Order of two Bloch levels at M in a tetragonal lattice with space group P4₂/ncm

A particle in the infinite continuum has H = −∇² + V, with

V = 2 C₁ + 0.8 C₂ − 0.6 C₃
C₁ = cos x cos y cos z
C₂ = cos 2x + cos 2y
C₃ = sin x sin 2z + sin y sin 2z

The coordinates are the phases bᵢ·r of the cell's reciprocal basis, so ∇² = ∂x² + ∂y² + 1.5∂z², with energies in units of ħ²b₁²/2m. Reciprocal vectors G = (h, j, l) have integer entries, and |G|² = h² + j² + 1.5l².

At Bloch vector k = (1/2, 1/2, 0), sector A is even under (x, y, z) → (−y + π, −x + π, z), and odd under (−x + π, y, z + π). Sector B is even under (y, x, z), and odd under (−y + π, −x + π, z) and (x + π, y + π, −z). Bound their lowest levels, E_A and E_B, and Δ = E_B − E_A.

Bounds are rounded outwards (lower ones down, upper ones up). Percentages, and bounds on Δ for this V, come from the printed numbers.

Term by term V ≥ −(2×1 + 0.8×2 + 0.6×2) = −4.8, and subdividing the cell proves V ≥ v = −2.81.

Sector A has symmetrized waves of kinetic energy 0.5, 2, 2, …, of which 15 are needed.

function | kinetic energy t | mean square
f₁ = sin(x/2 + y/2) − cos(x/2 − y/2) | 0.5 | 1
f₂ = sin(x/2 + y/2) cos z + cos(x/2 − y/2) cos z | 2 | 1/2
f₃ = cos(3x/2 + y/2) + sin(3x/2 − y/2) + cos(x/2 + 3y/2) − sin(x/2 − 3y/2) | 2.5 | 2
f₄ = [cos(3x/2 + y/2) − sin(3x/2 − y/2) + cos(x/2 + 3y/2) + sin(x/2 − 3y/2)] cos z | 4 | 1
f₅ = sin(3x/2 + 3y/2) + cos(3x/2 − 3y/2) | 4.5 | 1
f₆ = sin(3x/2 + 3y/2) cos z − cos(3x/2 − 3y/2) cos z | 6 | 1/2
f₇ = sin(5x/2 + y/2) − cos(5x/2 − y/2) + sin(x/2 + 5y/2) − cos(x/2 − 5y/2) | 6.5 | 2
f₈ = sin(x/2 + y/2) sin 2z − cos(x/2 − y/2) sin 2z | 6.5 | 1/2
f₉ = [sin(5x/2 + y/2) + cos(5x/2 − y/2) + sin(x/2 + 5y/2) + cos(x/2 − 5y/2)] cos z | 8 | 1
f₁₀ = cos(5x/2 + 3y/2) − sin(5x/2 − 3y/2) + cos(3x/2 + 5y/2) + sin(3x/2 − 5y/2) | 8.5 | 2
f₁₁ = [cos(3x/2 + y/2) + sin(3x/2 − y/2) + cos(x/2 + 3y/2) − sin(x/2 − 3y/2)] sin 2z | 8.5 | 1
f₁₂ = [cos(5x/2 + 3y/2) + sin(5x/2 − 3y/2) + cos(3x/2 + 5y/2) − sin(3x/2 − 5y/2)] cos z | 10 | 1
f₁₃ = sin(3x/2 + 3y/2) sin 2z + cos(3x/2 − 3y/2) sin 2z | 10.5 | 1/2
f₁₄ = cos(7x/2 + y/2) + sin(7x/2 − y/2) + cos(x/2 + 7y/2) − sin(x/2 − 7y/2) | 12.5 | 2
f₁₅ = [sin(5x/2 + y/2) − cos(5x/2 − y/2) + sin(x/2 + 5y/2) − cos(x/2 − 5y/2)] sin 2z | 12.5 | 1

C₁f₁ = −(1/4) f₂ − (1/4) f₄ + (1/4) f₆
C₂f₁ = −(1/2) f₃ + (1/2) f₇
C₃f₁ = −f₈ − (1/2) f₁₁
Vf₁ = −0.5 f₂ − 0.4 f₃ − 0.5 f₄ + 0.5 f₆ + 0.4 f₇ + 0.6 f₈ + 0.3 f₁₁
C₁f₃ = (1/2) f₂ + (1/4) f₄ + (1/4) f₉ + (1/4) f₁₂
C₂f₃ = −f₁ + f₅ + (1/2) f₁₀ + (1/2) f₁₄
C₃f₃ = −f₈ − (1/2) f₁₁ + f₁₃ + (1/2) f₁₅
Vf₃ = −0.8 f₁ + f₂ + 0.5 f₄ + 0.8 f₅ + 0.6 f₈ + 0.5 f₉ + 0.4 f₁₀ + 0.3 f₁₁ + 0.5 f₁₂ − 0.6 f₁₃ + 0.4 f₁₄ − 0.3 f₁₅

So f₁ has energy θ = 0.5, and squared couplings (after normalization) w₂ = 0.5²/2 = 0.125, w₃ = 0.4²×2 = 0.32, w₄ = 0.5² = 0.25, w₆ = 0.5²/2 = 0.125, w₇ = 0.4²×2 = 0.32, w₈ = 0.6²/2 = 0.18 and w₁₁ = 0.3² = 0.09. Orthogonal to f₁ and f₃, H ≥ t + v ≥ 2 − 2.81 = −0.81. So E = −0.96 is a lower bound if the Schur complement of H − E on f₁ and f₃ is nonnegative. Each other function lowers that by at most the product of its couplings over t + v − E, which leaves [[a, b], [b, c]], with
a = 1.46 − 0.125/0.15 − 0.25/2.15 − 0.125/4.15 − 0.5/4.65 − 0.09/6.65 ≥ 0.359
c = 6.92 − 0.5/0.15 − 0.25/2.15 − 0.64/2.65 − 0.18/4.65 − 0.25/6.15 − 0.41/6.65 − 0.25/8.15 − 0.18/8.65 − 0.41/10.65 ≥ 2.997
|b| = |−0.8 + 0.25/0.15 + 0.25/2.15 − 0.18/4.65 − 0.09/6.65| ≤ 0.931
As a > 0 and ac ≥ b², E_A ≥ −0.96. From above, f₁ + u f₃ has energy (0.5 − 1.6 u + 5 u²)/(1 + 2 u²), and u = 0.19 gives E_A ≤ 0.36.

Sector B starts at t = 0.5, 2, 2.5, …, of which 13 are needed.

function | t | mean square
g₁ = cos(x/2 + y/2) | 0.5 | 1/2
g₂ = cos(x/2 + y/2) cos z | 2 | 1/4
g₃ = cos(3x/2 − y/2) + cos(x/2 − 3y/2) | 2.5 | 1
g₄ = cos(3x/2 − y/2) cos z + cos(x/2 − 3y/2) cos z | 4 | 1/2
g₅ = cos(3x/2 + 3y/2) | 4.5 | 1/2
g₆ = cos(3x/2 + 3y/2) cos z | 6 | 1/4
g₇ = cos(5x/2 + y/2) + cos(x/2 + 5y/2) | 6.5 | 1
g₈ = cos(5x/2 + y/2) cos z + cos(x/2 + 5y/2) cos z | 8 | 1/2
g₉ = cos(5x/2 − 3y/2) + cos(3x/2 − 5y/2) | 8.5 | 1
g₁₀ = sin(3x/2 + y/2) sin 2z + sin(x/2 + 3y/2) sin 2z | 8.5 | 1/2
g₁₁ = cos(5x/2 − 3y/2) cos z + cos(3x/2 − 5y/2) cos z | 10 | 1/2
g₁₂ = cos(7x/2 − y/2) + cos(x/2 − 7y/2) | 12.5 | 1
g₁₃ = sin(5x/2 − y/2) sin 2z − sin(x/2 − 5y/2) sin 2z | 12.5 | 1/2

C₁g₁ = (1/4) g₂ + (1/4) g₄ + (1/4) g₆
C₂g₁ = (1/2) g₃ + (1/2) g₇
C₃g₁ = (1/2) g₁₀
Vg₁ = 0.5 g₂ + 0.4 g₃ + 0.5 g₄ + 0.5 g₆ + 0.4 g₇ − 0.3 g₁₀
C₁g₃ = (1/2) g₂ + (1/4) g₄ + (1/4) g₈ + (1/4) g₁₁
C₂g₃ = g₁ + g₅ + (1/2) g₉ + (1/2) g₁₂
C₃g₃ = (1/2) g₁₀ + (1/2) g₁₃
Vg₃ = 0.8 g₁ + g₂ + 0.5 g₄ + 0.8 g₅ + 0.5 g₈ + 0.4 g₉ − 0.3 g₁₀ + 0.5 g₁₁ + 0.4 g₁₂ − 0.3 g₁₃

Here θ = 0.5, and w₂ = 0.5²/2 = 0.125, w₃ = 0.4²×2 = 0.32, w₄ = 0.5² = 0.25, w₆ = 0.5²/2 = 0.125, w₇ = 0.4²×2 = 0.32 and w₁₀ = 0.3² = 0.09. Keeping g₁ and g₃, with E = −0.96 below 2 − 2.81:
a = 1.46 − 0.125/0.15 − 0.25/2.15 − 0.125/4.15 − 0.32/4.65 − 0.09/6.65 ≥ 0.397
c = 6.92 − 0.5/0.15 − 0.25/2.15 − 0.64/2.65 − 0.25/6.15 − 0.41/6.65 − 0.25/8.15 − 0.41/10.65 ≥ 3.057
|b| = |0.8 − 0.25/0.15 − 0.25/2.15 − 0.09/6.65| ≤ 0.997
As a > 0 and ac ≥ b², E_B ≥ −0.96. From above, g₁ + u g₃ has energy (0.5 + 1.6 u + 5 u²)/(1 + 2 u²), and u = −0.19 gives E_B ≤ 0.36.

So far −1.32 ≤ Δ ≤ 1.32, which leaves the order open. Now let P project on a sector's n functions of least kinetic energy, listed above or not. Ritz's upper bound ignores the rest. Schur's lower bound keeps the couplings to them, but lowers V to −2.81 among them. Aronszajn's lowers W = V + 2.81 ≥ 0 to WP(PWP)⁻¹PW, and also bounds the second level, which Temple's inequality needs.

sector | n | Ritz (upper) | Schur | Aronszajn | Temple | (upper − best lower)/splitting | time
A | 1 | 0.50 | −0.98 | −0.88 | no bound | 2716% | 5 ms
A | 3 | 0.42 | −0.72 | −0.52 | no bound | 1850% | 5 ms
A | 7 | 0.29 | 0.08 | 0.10 | −0.53 | 374% | 5 ms
A | 17 | 0.1689 | 0.1620 | 0.1624 | 0.1120 | 13% | 6 ms
A | 38 | 0.16405 | 0.16359 | 0.16360 | 0.15694 | 0.89% | 9 ms
A | 88 | 0.1636550 | 0.1636533 | 0.1636533 | 0.1636072 | 0.0033% | 23 ms
A | 196 | 0.16365346 | 0.16365344 | 0.16365344 | 0.16365292 | 3.9×10⁻⁵% | 94 ms
B | 1 | 0.50 | −0.98 | −0.88 | no bound | 2716% | 5 ms
B | 3 | 0.33 | 0.05 | 0.08 | −0.68 | 492% | 4 ms
B | 7 | 0.270 | 0.178 | 0.183 | −0.017 | 171% | 5 ms
B | 16 | 0.2162 | 0.2139 | 0.2140 | 0.1988 | 4.3% | 5 ms
B | 37 | 0.21457 | 0.21444 | 0.21444 | 0.21300 | 0.26% | 8 ms
B | 85 | 0.21445995 | 0.21445963 | 0.21445964 | 0.21445242 | 0.00061% | 19 ms

Hence 0.05080618 ≤ Δ ≤ 0.05080651, and A is lower. Among all the levels at this k (uncertified), E_A is shared by bands 1 and 2 and E_B is shared by bands 3 and 4.

First-order perturbation theory gives Δ = 0, missing the splitting. Second order gives 0.5 − 0.125/1.5 − 0.32/2 − 0.25/3.5 − 0.125/5.5 − 0.5/6 − 0.09/8 ≈ 0.068 for A, which is provably too low, by about 188% of |Δ|. For B it gives 0.5 − 0.125/1.5 − 0.32/2 − 0.25/3.5 − 0.125/5.5 − 0.32/6 − 0.09/8 ≈ 0.098, which is provably too low, by about 229% of |Δ|.

With λV in place of V, the two unrounded second-order sums predict Δ ≈ 0.03 λ².

λ | predicted | certified Δ
−1 | 0.0300 | [0.00718, 0.00719]
0.25 | 0.00188 | [0.00223, 0.00224]
0.5 | 0.00750 | [0.0102, 0.0103]
1 | 0.0300 | [0.0508, 0.0509]
2 | 0.120 | [0.262, 0.263]
4 | 0.480 | [1.19, 1.20]